Barta's bound for the Heisenberg model on a 16-site fragment of the square lattice

For 16 spins 1/2, H = Σ Sᵢ·Sⱼ over 23 bonds: 1–2, 1–4, 2–3, 2–5, 3–6, 4–5, 4–7, 5–6, 5–8, 6–9, 7–8, 7–11, 8–9, 8–12, 9–10, 9–13, 11–12, 11–14, 12–13, 12–15, 13–16, 14–15, 15–16. Bound the lowest energy E with total Sᶻ = 0, and the step from E to the lowest energy with Sᶻ = 1.

Bounds are rounded outwards (lower ones down, upper ones up) unless marked “about”. Errors and the step's range come from the printed bounds.

Rotating the sublattice {1,3,5,7,9,12,14,16} by π about z (Marshall) makes every exchange element −1/2, so E ≥ min Hψ/ψ for any ψ > 0 on the 12,870 configurations with 8 spins down. By Lieb–Mattis the ground state has spin (8 − 8)/2 = 0, so E is its energy. If a counts antiparallel bonds, ψ = 1 has Hψ/ψ = 5.75 − a. As a is at most 23 and averages 23×2×8×8/(16×15) = 184/15, −17.25 ≤ E ≤ −6.516.

Take ψ = tᵃ with t = 1.27. Exchanging an antiparallel bond's spins adds −½t^(the change in a) to the diagonal energy. The worst configuration at each a:
a | configurations | down spins of the worst | Hψ/ψ
23 | 2 | {2,4,6,8,10,11,13,15} | −5.75 − ½(9t⁻³ + 2t⁻⁴ + 9t⁻⁵ + 3t⁻⁶) ≥ −10.051
20 | 30 | {1,3,5,7,9,11,13,15} | −4.25 − ½(6t⁻¹ + 2t⁻² + 8t⁻³ + t⁻⁴ + 3t⁻⁵) ≥ −9.832
19 | 34 | {3,4,5,8,10,11,13,15} | −3.75 − ½(3t + 3t⁻¹ + 2t⁻² + 6t⁻³ + 2t⁻⁴ + 3t⁻⁵) ≥ −9.760
18 | 96 | {2,4,6,7,10,11,13,15} | −3.25 − ½(t⁵ + 5t⁻¹ + 12t⁻³) ≥ −9.800
17 | 294 | {2,4,5,6,10,11,13,15} | −2.75 − ½(t⁶ + 1 + 6t⁻¹ + t⁻² + 8t⁻³) ≥ −9.973
16 | 516 | {1,2,6,7,9,11,13,15} | −2.25 − ½(t² + 5t + 1 + 6t⁻¹ + 3t⁻³) ≥ −9.826
15 | 1004 | {1,3,5,8,10,11,12,15} | −1.75 − ½(t⁵ + t² + 3t + 1 + 6t⁻¹ + 3t⁻³) ≥ −9.708
14 | 1640 | {1,3,7,8,9,12,13,14} | −1.25 − ½(t⁶ + t³ + 3t + 1 + 6t⁻¹ + t⁻² + t⁻³) ≥ −9.694
13 | 2144 | {1,3,7,8,9,12,13,15} | −0.75 − ½(t⁶ + t³ + 4t + 2 + 5t⁻¹) ≥ −9.381
12 | 2346 | {1,3,6,7,9,11,13,14} | −0.25 − ½(t⁵ + 2t³ + t² + 5t + 1 + 2t⁻¹) ≥ −9.220
11 | 2034 | {1,3,7,8,9,11,12,13} | 0.25 − ½(t⁶ + t⁵ + 2t³ + t² + 2t + 4t⁻¹) ≥ −9.200
10 | 1416 | {2,3,7,8,9,11,12,13} | 0.75 − ½(t⁵ + 2t⁴ + 2t³ + 5t) ≥ −8.727
9 | 770 | {2,7…13} | 1.25 − ½(2t⁵ + 2t⁴ + 2t³ + 3t⁻¹) ≥ −7.885
8 | 366 | {3,6,7,8,9,11,12,13} | 1.75 − ½(t⁵ + 2t⁴ + 5t³) ≥ −7.625
7 | 110 | {2,3,5,6,8,9,12,13} | 2.25 − ½(2t⁵ + 5t³) ≥ −6.175
6 | 56 | {1,2,4,5,7,8,11,12} | 2.75 − ½(t⁶ + t⁵ + 4t³) ≥ −5.097
5 | 8 | {1,2,3,5,6,8,9,10} | 3.25 − ½(t⁵ + t⁴ + 2t³ + t) ≥ −2.387
4 | 4 | {1…8} | 3.75 − ½(2t⁴ + t³ + t²) ≥ −0.683
So E ≥ −10.051. Raising t worsens the row a = 17, and lowering it a = 23. Numerically, those values of a hold 14% and 11% of the true state's weight.

For comparison, H is the sum of the stars of 2, 3 and 4 bonds around {1,3,5,7,9,12,14,16}, with the minima −(2 + 2)/4, −(3 + 2)/4 and −(4 + 2)/4, so E ≥ −4×1 − 1.25 − 3×1.5 = −9.75.

The eigenvector certifies −8.81988 ≤ E ≤ −8.81987. Barta's and Rayleigh's bounds, each optimized, with parameters counted after symmetry and errors relative to that upper end:
  tᵃ (1 parameter): −9.988 (13%) and −8.390 (4.9%)
  a factor per bond (13 parameters, 0.2 s): −9.526 (8.0%) and −8.537 (3.2%)
  + pairs at distance 2 (32 parameters, 0.9 s): −9.395 (6.5%) and −8.667 (1.7%)
  + all pairs (56 parameters, 2 s): −9.157 (3.8%) and −8.761 (0.67%)
Rayleigh's best t is about 1.407, and at its unrounded value Barta's bound is about −13.0.

With 7 spins down, such functions give [−8.903, −8.403]. So by them alone the singlet–triplet gap lies between −8.903 + 8.761 = −0.142 and −8.403 + 9.157 = 0.754, which doesn't even show its sign. That sector's eigenvector certifies [−8.45782, −8.45781], and the two eigenvectors narrow the difference to [0.36205, 0.36207].